Barta's bound for the XY model on a 14-site fragment of the honeycomb lattice

For 14 spins 1/2, H = Σ (SᵢˣSⱼˣ + SᵢʸSⱼʸ) over 15 bonds: 1–2, 1–5, 2–6, 3–7, 4–5, 4–8, 5–9, 6–10, 7–8, 7–11, 8–12, 9–10, 9–13, 10–14, 12–13. Bound the lowest energy E with total Sᶻ = 0, and the step from E to the lowest energy with Sᶻ = 1.

Bounds are rounded outwards (lower ones down, upper ones up) unless marked “about”, and the stars' minima are rounded down. Errors and the step's range come from the printed bounds.

Rotating the sublattice {1,4,6,7,9,12,14} by π about z (Marshall) makes every exchange element −1/2, so E ≥ min Hψ/ψ for any ψ > 0 on the 3432 configurations with 7 spins down. If a counts antiparallel bonds, ψ = 1 has Hψ/ψ = −0.5a. As a is at most 15 and averages 15×2×7×7/(14×13) = 105/13, −7.5 ≤ E ≤ −4.038.

Take ψ = tᵃ with t = 1.19. Exchanging an antiparallel bond's spins adds −½t^(the change in a) to the diagonal energy. The worst configuration at each a:
a | configurations | down spins of the worst | Hψ/ψ
15 | 2 | {2,3,5,8,10,11,13} | −½(6t⁻² + 6t⁻³ + 3t⁻⁴) ≥ −4.647
13 | 22 | {2,3,5,8,10,11,12} | −½(t² + t⁻¹ + 8t⁻² + 3t⁻³) ≥ −4.844
12 | 90 | {2,3,4,9,10,11,12} | −½(5 + 5t⁻¹ + 2t⁻²) ≥ −5.308
11 | 206 | {1,3,4,6,10,11,12} | −½(t² + 5 + 4t⁻¹ + t⁻²) ≥ −5.242
10 | 462 | {3,4,5,6,10,11,12} | −½(t² + 2t + 6 + t⁻¹) ≥ −5.319
9 | 634 | {1,3,5,9,10,11,12} | −½(t³ + t² + 3t + 3 + t⁻²) ≥ −5.189
8 | 704 | {3,4,5,6,9,11,13} | −½(2t³ + 2t² + 3 + t⁻¹) ≥ −5.022
7 | 616 | {4…10} | −½(3t³ + 2t² + 2) ≥ −4.944
6 | 408 | {3,4,5,6,9,10,13} | −½(2t³ + 4t²) ≥ −4.518
5 | 204 | {1,3,5,7,9,11,13} | −½(2t⁴ + t³ + 2t²) ≥ −4.265
4 | 70 | {1,2,4,5,6,8,12} | −½(2t⁴ + t³ + t²) ≥ −3.556
3 | 12 | {1,4,5,8,9,12,13} | −½(2t⁴ + t²) ≥ −2.714
2 | 2 | {3,4,7,8,11,12,13} | −½(2t³) ≥ −1.686
So E ≥ −5.319. Raising t worsens the row a = 10, and lowering it a = 12. Numerically, those values of a hold 27% and 12% of the true state's weight.

For comparison, a star of d bonds with Sᶻ = m has its lowest level at −Δ/4 − ½√((d+1)²/4 + (Δ² − 1)m²) if |m| ≤ (d − 1)/2, where Δ = 0 is the zz coupling. Its polarized states, at Δd/4, lie higher. H is the sum of the stars of 1, 2 and 3 bonds around {1,4,6,7,9,12,14}, with the minima −2/4, −½√(1.5² − 1×0.5²) and −4/4, so E ≥ −0.5 − 4×0.708 − 2×1 = −5.332.

The eigenvector certifies −4.59904 ≤ E ≤ −4.59903. Barta's and Rayleigh's bounds, each optimized, with parameters counted after symmetry and errors relative to that upper end:
  tᵃ (1 parameter): −5.314 (16%) and −4.476 (2.7%)
  a factor per bond (14 parameters): −5.044 (9.7%) and −4.512 (1.9%)
  + pairs at distance 2 (34 parameters, 0.4 s): −4.816 (4.7%) and −4.579 (0.44%)
  + all pairs (66 parameters, 0.8 s): −4.691 (2.0%) and −4.5945 (0.098%)
Rayleigh's best t is about 1.270, and at its unrounded value Barta's bound is about −5.7.

With 6 spins down, such functions give [−4.652, −4.5348]. So by them alone the step lies between −4.652 + 4.5945 = −0.0575 and −4.5348 + 4.691 = 0.1562, which doesn't even show its sign. That sector's eigenvector certifies [−4.53973, −4.53972], and the two eigenvectors narrow the difference to [0.0593, 0.05932].